BeHe₃⁹⁺ as a rectangle: a two-sided bound from Temple's inequality, with the next level bounded by Sturmians

An electron moves around these fixed nuclei, with positions (x, y, z) in bohr:
  1: charge 4 at (0.178, 0.127, 0)
  2: charge 2 at (0.178, −0.573, 0)
  3: charge 2 at (−0.802, 0.127, 0)
  4: charge 2 at (−0.802, −0.573, 0)
E is the ground-state energy. In atomic units, without the constant repulsion between the nuclei, H = −∇²/2 + V, where V is the sum over the nuclei of −(charge)/(distance from the nucleus). Write Δ for ∇².
A variational calculation with many Gaussians gives E ≈ −14.849 (computed). It guides the search, but the proof does not rely on it. The task is to bound E from both sides, without a basis set. Proved bounds are rounded outwards at each step, and the window comes from the printed bounds.

Let E₁ be the next level among states that are even in z, as the lowest one is. On these states (H − E)(H − E₁) ≥ 0, as no level lies between. For a trial state with mean ⟨H⟩ < E₁ and variance σ² = ⟨H²⟩ − ⟨H⟩², that gives
  ⟨H⟩ − σ²/(E₁ − ⟨H⟩) ≤ E ≤ ⟨H⟩ (Temple's inequality).
E₁ may be replaced by a proved lower bound that is still above ⟨H⟩, but not by a variational estimate, which is too high. So first bound E₁ from below.

Let T = (k² − ∇²)/2. By the Birman–Schwinger principle, H has as many levels below −k²/2 as −kT⁻¹V has eigenvalues above k. For one nucleus of charge Z, that operator's eigenvalues are Z/n, and its eigenfunctions are the Sturmians of shell n, which are hydrogen-like orbitals that all have the exponent k. Keep the shells n ≤ N on each nucleus, and raise its other eigenvalues to Z/(N + 1). In the inner product ⟨f|T|g⟩, that gives
  −kT⁻¹V ≤ C + F,
where the number C is the sum of Z/(N + 1) over the nuclei, and F is the sum of Z(1/n − 1/(N + 1)) times the projection on each shell that is kept. F has finite rank, so its eigenvalues are those of a small matrix of the Sturmians' overlaps. These are polynomials times exponentials, such as (1 + kR) exp(−kR) for two 1s Sturmians a distance R apart. If C plus F's second largest eigenvalue on these states is at most k, then E₁ ≥ −k²/2. Here are the smallest such k, rounded up, as shells are added:
  N | size of the matrix | C | k | F's two largest eigenvalues | −k²/2, rounded down
  1 | 4 | 5.000 | 6.08 | 2.012, 1.076 | −18.5
  2 | 16 | 3.333 | 5.01 | 2.811, 1.671 | −12.6
  3 | 40 | 2.500 | 4.75 | 3.400, 2.240 | −11.3
At k = 4.75, the condition was verified in interval arithmetic, which proves E₁ ≥ −11.3.

Terms that are alike share a coefficient, and are written as sums:
  Σ is over all the nuclei
  Σ_A is over nucleus 1
  Σ_B is over nucleus 2
  Σ_K is over the pair (1, 2), 0.70 apart
  Σ_L is over the pair (3, 4), 0.70 apart
  Σ_N is over the pair (2, 4), 0.98 apart
  Σ_O is over the pair (1, 4), 1.2 apart
  Σ_P is over the pair (2, 3), 1.2 apart
Inside a sum, a is the electron's distance from the first nucleus and b from the second. So |∇a| = 1 and Δa = 2/a, and c = ∇a·∇b is the cosine of the angle between the directions to the two nuclei. Also r² = x² + y² + z².

Now take ψ = P, with P a combination of Slater-like functions, so that Hψ = VP − ΔP/2. The variance is the mean square of Hψ/ψ − ⟨H⟩, the deviation of the local energy. The tables of regions show where that is large, but do not steer the search. Each round scans a fixed list of functions, with exponents and constants sized from the variational calculation, skipping any that are nearly combinations of those in use. Of the candidates that do not raise ⟨H⟩ too far, it keeps the one that gives the least σ². The others shown are sampled afterwards, favouring a low σ² or ⟨H⟩ but leaving out near-ties with the one kept. These rounds are only computed, and the last state is then treated rigorously.

Using the computed E, draw an exponent at random near 0.9√(−2E), and round it. Start with equal orbitals on all the nuclei, P = Σ(exp(−5.2a)).
Then ⟨H⟩ ≈ −10.53 and σ² ≈ 170. As ⟨H⟩ is above −11.3, this gives no lower bound yet.

Round 1. The variance comes from these regions:
  region | probability | share of σ² | mean deviation there
  within 0.2 of nucleus 1 | 7% | 2% | −1
  within 0.2 of nucleus 2 | 7% | 28% | 14
  within 0.2 of nucleus 3 | 8% | 28% | 15
  within 0.2 of nucleus 4 | 7% | 29% | 16
  in between | 59% | 10% | −4
  over 0.5 from every nucleus | 12% | 3% | −7
Some of the candidates have these Laplacians:
  f = r² exp(−5.2√(0.3 + r²)), Δf = (6 + 27.04r⁴/(0.3 + r²) + 5.2r⁴/((0.3 + r²)√(0.3 + r²)) − 36.4r²/√(0.3 + r²)) exp(−5.2√(0.3 + r²)).
  f = Σ_O(exp(−4.16a − 1.04b)), Δf = Σ_O((−8.32/a − 2.08/b + 1.0816(17 + 8c)) exp(−4.16a − 1.04b)).
  f = Σ_O(ab exp(−2.6a − 2.6b)), Δf = Σ_O((2a/b + 2b/a − 5.2a(2 + c) − 5.2b(2 + c) + 2c + 13.52ab(1 + c)) exp(−2.6a − 2.6b)).
  f = Σ_L(exp(−5.2b)/(0.3 + a)), Δf = Σ_L((−10.4/(b(0.3 + a)) + 27.04/(0.3 + a) − 2/(a(0.3 + a)²) + 10.4c/(0.3 + a)² + 2/(0.3 + a)³) exp(−5.2b)).
  f = Σ_O((a + b)² exp(−2.6a − 2.6b)), Δf = Σ_O((4(a + b)/a − 5.2(a + b)²/a + 4(a + b)/b − 5.2(a + b)²/b + 4(1 + c) − 20.8(1 + c)(a + b) + 13.52(1 + c)(a + b)²) exp(−2.6a − 2.6b)).
With the coefficients that minimize σ² for each of the 90 candidates, the results include:
  function | its coefficient | ⟨H⟩ | σ²
  r² exp(−5.2√(0.3 + r²)) | 190 | −10.98 | 22.1
  Σ_O(exp(−4.16a − 1.04b)) | 88 | −14.66 | 4.05
  Σ_O(ab exp(−2.6a − 2.6b)) | 63 | −12.50 | 13.9
  Σ_L(exp(−5.2b)/(0.3 + a)) | −0.46 | −10.93 | 168
  Σ_O((a + b)² exp(−2.6a − 2.6b)) | 24 | −12.81 | 10.3
Keep Σ_O(exp(−4.16a − 1.04b)). Rounded, P = Σ(exp(−5.2a)) + 90 Σ_O(exp(−4.16a − 1.04b)).
Then ⟨H⟩ ≈ −14.7 and σ² ≈ 4.1. Temple's correction is about 4.1/3.4 ≈ 1.2.

Round 2. The variance comes from these regions:
  region | probability | share of σ² | mean deviation there
  within 0.2 of nucleus 1 | 23% | 41% | 1.2
  within 0.2 of nucleus 2 | 1% | 6% | −6
  within 0.2 of nucleus 3 | under 0.5% | 1% | −1
  within 0.2 of nucleus 4 | under 0.5% | 3% | 5
  in between | 62% | 44% | −0.3
  over 0.5 from every nucleus | 14% | 5% | −0.6
Some of the candidates have these Laplacians:
  f = r² exp(−5.2√(0.1 + r²)), Δf = (6 + 27.04r⁴/(0.1 + r²) + 5.2r⁴/((0.1 + r²)√(0.1 + r²)) − 36.4r²/√(0.1 + r²)) exp(−5.2√(0.1 + r²)).
  f = z² exp(−10√(0.1 + r²)), Δf = (2 + 100r²z²/(0.1 + r²) + 10r²z²/((0.1 + r²)√(0.1 + r²)) − 70z²/√(0.1 + r²)) exp(−10√(0.1 + r²)).
  f = Σ_K(exp(−5.2a − 2.6b)), Δf = Σ_K((−10.4/a − 5.2/b + 6.76(5 + 4c)) exp(−5.2a − 2.6b)).
With the coefficients that minimize σ² for each of the 89 candidates, the results include:
  function | its coefficient | ⟨H⟩ | σ²
  Σ_O((a + b)² exp(−2.6a − 2.6b)) | 15 | −14.64 | 2.38
  r² exp(−5.2√(0.1 + r²)) | 49 | −14.75 | 2.03
  z² exp(−10√(0.1 + r²)) | 140 | −14.66 | 4.00
  Σ_K(exp(−5.2a − 2.6b)) | −9.1 | −14.66 | 3.88
Keep r² exp(−5.2√(0.1 + r²)). Rounded, P = Σ(exp(−5.2a)) + 70 Σ_O(exp(−4.16a − 1.04b)) + 50r² exp(−5.2√(0.1 + r²)).
Then ⟨H⟩ ≈ −14.75 and σ² ≈ 2.0. Temple's correction is about 2.0/3.5 ≈ 0.57.

Round 3. The variance comes from these regions:
  region | probability | share of σ² | mean deviation there
  within 0.2 of nucleus 1 | 18% | 34% | 0.1
  within 0.2 of nucleus 2 | 1% | 11% | −5
  within 0.2 of nucleus 3 | under 0.5% | 2% | −1.0
  within 0.2 of nucleus 4 | under 0.5% | 5% | 4
  in between | 60% | 31% | −0.4
  over 0.5 from every nucleus | 21% | 17% | 1.1
Some of the candidates have these Laplacians:
  f = Σ_A(a³ exp(−5.2a)), Δf = Σ_A((12a − 41.6a² + 27.04a³) exp(−5.2a)).
  f = Σ_K(exp(−4.16a − 1.04b)), Δf = Σ_K((−8.32/a − 2.08/b + 1.0816(17 + 8c)) exp(−4.16a − 1.04b)).
  f = x exp(−5.2√(0.3 + r²))/(0.3 + r²), Δf = (−26x/((0.3 + r²)√(0.3 + r²)) − 10x/(0.3 + r²)² + 27.04r²x/(0.3 + r²)² + 26r²x/((0.3 + r²)²√(0.3 + r²)) + 8r²x/(0.3 + r²)³) exp(−5.2√(0.3 + r²)).
  f = Σ_B(a exp(−5.2a)), Δf = Σ_B((2/a − 20.8 + 27.04a) exp(−5.2a)).
With the coefficients that minimize σ² for each of the 88 candidates, the results include:
  function | its coefficient | ⟨H⟩ | σ²
  Σ_A(a³ exp(−5.2a)) | −35 | −14.764 | 1.65
  Σ_K(exp(−4.16a − 1.04b)) | 18 | −14.804 | 1.43
  x exp(−5.2√(0.3 + r²))/(0.3 + r²) | 16 | −14.783 | 1.71
  Σ_B(a exp(−5.2a)) | no gain (meaning under about 1%)
Keep Σ_K(exp(−4.16a − 1.04b)). Rounded, P = Σ(exp(−5.2a)) + 50 Σ_O(exp(−4.16a − 1.04b)) + 50r² exp(−5.2√(0.1 + r²)) + 20 Σ_K(exp(−4.16a − 1.04b)).
Then ⟨H⟩ ≈ −14.81 and σ² ≈ 1.4. Temple's correction is about 1.4/3.5 ≈ 0.40.

Round 4. The variance comes from these regions:
  region | probability | share of σ² | mean deviation there
  within 0.2 of nucleus 1 | 20% | 47% | 0.5
  within 0.2 of nucleus 2 | 1% | 11% | −3.7
  within 0.2 of nucleus 3 | under 0.5% | 2% | −0.7
  within 0.2 of nucleus 4 | under 0.5% | 6% | 4
  in between | 60% | 23% | −0.3
  over 0.5 from every nucleus | 19% | 11% | 0.7
Some of the candidates have these Laplacians:
  f = Σ_N(exp(−5.2b)/(1 + a)), Δf = Σ_N((−10.4/(b(1 + a)) + 27.04/(1 + a) − 2/(a(1 + a)²) + 10.4c/(1 + a)² + 2/(1 + a)³) exp(−5.2b)).
  f = Σ_K(ab exp(−5a − 5b)), Δf = Σ_K((2a/b + 2b/a − 10a(2 + c) − 10b(2 + c) + 2c + 50ab(1 + c)) exp(−5a − 5b)).
  f = Σ_P(exp(−5.2a − 2.6b)), Δf = Σ_P((−10.4/a − 5.2/b + 6.76(5 + 4c)) exp(−5.2a − 2.6b)).
  f = Σ_N(exp(−5.2b)/(0.3 + a)), Δf = Σ_N((−10.4/(b(0.3 + a)) + 27.04/(0.3 + a) − 2/(a(0.3 + a)²) + 10.4c/(0.3 + a)² + 2/(0.3 + a)³) exp(−5.2b)).
With the coefficients that minimize σ² for each of the 87 candidates, the results include:
  function | its coefficient | ⟨H⟩ | σ²
  Σ_N(exp(−5.2b)/(1 + a)) | −1.2 | −14.808 | 1.32
  Σ_K(exp(−5.2a − 2.6b)) | −28 | −14.813 | 0.871
  r² exp(−5.2√(0.3 + r²)) | −120 | −14.815 | 1.25
  Σ_K(ab exp(−5a − 5b)) | 85 | −14.810 | 1.29
  Σ_P(exp(−5.2a − 2.6b)) | 38 | −14.811 | 1.16
  Σ_N(exp(−5.2b)/(0.3 + a)) | −0.77 | −14.807 | 1.33
Keep Σ_K(exp(−5.2a − 2.6b)). Rounded, P = Σ(exp(−5.2a)) + 40 Σ_O(exp(−4.16a − 1.04b)) + 30r² exp(−5.2√(0.1 + r²)) + 37 Σ_K(exp(−4.16a − 1.04b)) − 30 Σ_K(exp(−5.2a − 2.6b)).
Then ⟨H⟩ ≈ −14.81 and σ² ≈ 0.89. Temple's correction is about 0.89/3.5 ≈ 0.25.

Round 5. The variance comes from these regions:
  region | probability | share of σ² | mean deviation there
  within 0.2 of nucleus 1 | 20% | 17% | 0.2
  within 0.2 of nucleus 2 | 1% | 28% | −5
  within 0.2 of nucleus 3 | under 0.5% | 5% | within ±0.5
  within 0.2 of nucleus 4 | under 0.5% | 12% | 5
  in between | 61% | 31% | −0.1
  over 0.5 from every nucleus | 18% | 7% | 0.4
Some of the candidates have these Laplacians:
  f = Σ_K(a² exp(−5.2b)), Δf = Σ_K((6 − 10.4a²/b + 27.04a² − 20.8ac) exp(−5.2b)).
  f = Σ_L((a − b)² exp(−2.6a − 2.6b)), Δf = Σ_L((4(a − b)/a − 5.2(a − b)²/a − 4(a − b)/b − 5.2(a − b)²/b + 4(1 − c) + 13.52(1 + c)(a − b)²) exp(−2.6a − 2.6b)).
  f = Σ_L((a² − b²) exp(−15a)), Δf = Σ_L((−90a + 30b²/a + 225a² − 225b² + 60bc) exp(−15a)).
  f = Σ_O((a − b)² exp(−2.6a − 2.6b)), Δf = Σ_O((4(a − b)/a − 5.2(a − b)²/a − 4(a − b)/b − 5.2(a − b)²/b + 4(1 − c) + 13.52(1 + c)(a − b)²) exp(−2.6a − 2.6b)).
  f = Σ_P(exp(−4.16a − 1.04b)), Δf = Σ_P((−8.32/a − 2.08/b + 1.0816(17 + 8c)) exp(−4.16a − 1.04b)).
With the coefficients that minimize σ² for each of the 86 candidates, the results include:
  function | its coefficient | ⟨H⟩ | σ²
  Σ_K(a² exp(−5.2b)) | 1.6 | −14.815 | 0.782
  Σ_L((a − b)² exp(−2.6a − 2.6b)) | −7.4 | −14.822 | 0.558
  Σ_L((a² − b²) exp(−15a)) | 0.39 | −14.815 | 0.823
  Σ_O((a − b)² exp(−2.6a − 2.6b)) | −12 | −14.818 | 0.729
  Σ_P(exp(−4.16a − 1.04b)) | 11 | −14.826 | 0.475
  x exp(−5.2√(0.3 + r²))/(0.3 + r²) | −12 | −14.815 | 0.805
Keep Σ_P(exp(−4.16a − 1.04b)). Rounded, P = Σ(exp(−5.2a)) + 70 Σ_O(exp(−4.16a − 1.04b)) + 50r² exp(−5.2√(0.1 + r²)) + 70 Σ_K(exp(−4.16a − 1.04b)) − 52 Σ_K(exp(−5.2a − 2.6b)) + 11 Σ_P(exp(−4.16a − 1.04b)).
Then ⟨H⟩ ≈ −14.83 and σ² ≈ 0.48. Temple's correction is about 0.48/3.5 ≈ 0.14.
One more round still finds a gain, but only five rounds were planned, so stop here.

For the last state kept, integration with interval arithmetic on boxes, with separate bounds at the nuclei and far away, gives −14.831 ≤ ⟨H⟩ ≤ −14.819 and σ² ≤ 0.491. Temple's correction is at most 0.491/3.51 ≤ 0.140, which proves −14.971 ≤ E ≤ −14.819, a window of 0.15.